Two qubits with antisymmetric exchange, and one mode with transverse coupling

With Pauli matrices X, Y, Z and an untruncated oscillator a, in units of a's quantum,
H = 0.5(Z₁ + Z₂) − 0.5(X₁Z₂ − Z₁X₂) + a†a + 0.6X₁(a + a†).
Bound the ground energy E from below, by sums of squares and by constraints on the ground state's moments.

Bounds are rounded outwards (lower ones down, upper ones up). Gaps and percentages come from the printed numbers, unless stated otherwise.

H is real. A Ritz state with up to 8 quanta gives E ≤ −1.62817116, which is S ≈ 0.214 below the uncoupled level at −1.414. Dropping the square A†A with A = 0.6X₁ + a leaves −0.36 + 0.5(Z₁ + Z₂) − 0.5(X₁Z₂ − Z₁X₂), so E ≥ −1.7743, a gap of 0.68 S.

Any other squares A†A may be dropped too, if what remains acts on the qubits alone. Letting A combine a, a† and qubit operators of the same symmetry gives −1.6376, closing 94% of that gap. Further terms in A, the best pair first, with the runners-up in brackets:
Z₂a and Z₂a†: −1.6318, 98% closed (in their place, the pair with X₁Z₂a would reach about −1.6318 and that with X₁a −1.6318).
Z₁X₂a and Z₁X₂a†: −1.62845, 99.8% closed (in their place, the pair with iZ₁Y₂a would reach about −1.62845 and that with iY₁X₂a −1.62851).

Pruned and rounded, such a certificate is H = R + Σ Qᵢⱼvᵢ†vⱼ, with Q positive semidefinite and given by its lower triangle:
v = (X₁, iY₁, iY₁X₂, Y₁Y₂, Z₁Z₂, a, a†),
Q = [0.53; −0.25, 0.226; −0.25, 0.112, 0.226; −0.13, 0.076, 0.164, 0.135; 0.13, −0.164, −0.076, −0.067, 0.135; 0.498, −0.079, −0.079, 0.061, −0.061, 0.961; 0.102, −0.079, −0.079, −0.061, 0.061, 0, 0.039].
Expanding reproduces H's terms with oscillators, here up to adjoints:
X₁a: 0.498 + 0.102 = 0.6
a†a: 0.961 + 0.039 = 1
iY₁a: 0.079 − 0.079 = 0
iY₁X₂a: 0.079 − 0.079 = 0
Y₁Y₂a: 0.061 − 0.061 = 0
Z₁Z₂a: −0.061 + 0.061 = 0
What remains is R = −1.291 − 0.224X₂ + 0.172Z₂ − 0.134X₁X₂ − 0.172X₁Z₂, whose lowest eigenvalue gives E ≥ −1.649. This short version closes 86% of the first gap.

Allowing every A that is linear in the oscillator is the same as minimizing ⟨H⟩ over moments of degree 2 with all ⟨A†A⟩ ≥ 0, and gives −1.62837. An eigenstate also has ⟨[H, O]⟩ = 0, which that optimum violates. Of the most violated cases, these four gain most, with shares from unrounded bounds:
[H, X₂a²] = −1.2X₁X₂a − 2X₂a² + iY₂a² − iX₁Y₂a² has the mean −0.024. Imposed alone, it closes 31% of what is left.
[H, iY₂a²] = −1.2iX₁Y₂a + X₂a² − 2iY₂a² − X₁X₂a² − Z₁Z₂a² has the mean 0.022. Imposed alone, it closes 28% of what is left.
[H, iX₁Y₂a²] = −1.2iY₂a − X₂a² + X₁X₂a² − Y₁Y₂a² − 2iX₁Y₂a² has the mean −0.022. Imposed alone, it closes 28% of what is left.
[H, X₁X₂a²] = −1.2X₂a + i(Y₁a² − Y₂a²) − 2X₁X₂a² + i(X₁Y₂a² + Y₁X₂a²) has the mean 0.020. Imposed alone, it closes 25% of what is left.
A ground state has ⟨O†[H, O]⟩ ≥ 0 as well, since O cannot lower its energy. One case limits the fourth moment:
O = a²: ⟨1.2X₁a†²a + 2a†²a²⟩ ≤ 0.

In the table O runs over the products whose commutator fits the degree, and ⟨Oᵢ†[H, Oⱼ]⟩ is a positive matrix.
constraints | moments | lower bound | gap/S | time
degree 2: squares | 51 | −1.62837 | 9.3e-4 | 9 ms
and [H, O] | 51 | −1.628191 | 9.3e-5 | 10 ms
and O†[H, O] | 51 | −1.62817146 | 1.4e-6 | 40 ms
degree 4: squares alone | 125 | −1.62837 | 9.3e-4 | 40 ms
and O†[H, O] for O = a² | 125 | −1.6281752 | 1.9e-5 | 30 ms
and [H, O] | 125 | −1.62817198 | 3.8e-6 | 40 ms
and O†[H, O] | 125 | −1.62817117* | 4.7e-8 | 0.2 s
*Proved, but the solver was too inaccurate to tell whether these constraints give more.
Squares of degree 4 alone gain nothing, as their quartic terms cannot cancel. The solver's residuals are bounded with the ground state's ‖aᵏψ‖ ≤ 0.6ᵏ, which follows from taking those powers for O. Maximizing ⟨H⟩ under the last row's constraints gives E ≤ −1.6281711 with no trial state.

With ⟨H⟩ held below the Ritz bound, the sixth row encloses these moments of the equal mixture of ground states:
moment | first row's optimum (uncertified) | proved
⟨Z₁⟩ | −0.531 | [−0.5310, −0.5309]
⟨Z₂⟩ | −0.814 | [−0.8144, −0.8143]
⟨X₁Z₂⟩ | 0.814 | [0.8143, 0.8144]
⟨Z₁X₂⟩ | −0.531 | [−0.5310, −0.5309]
⟨X₁a⟩ | −0.403 | [−0.4016, −0.4015]
⟨a²⟩ | 0.242 | [0.2409, 0.2410]
⟨a†a⟩ | 0.200 | [0.1990, 0.1991]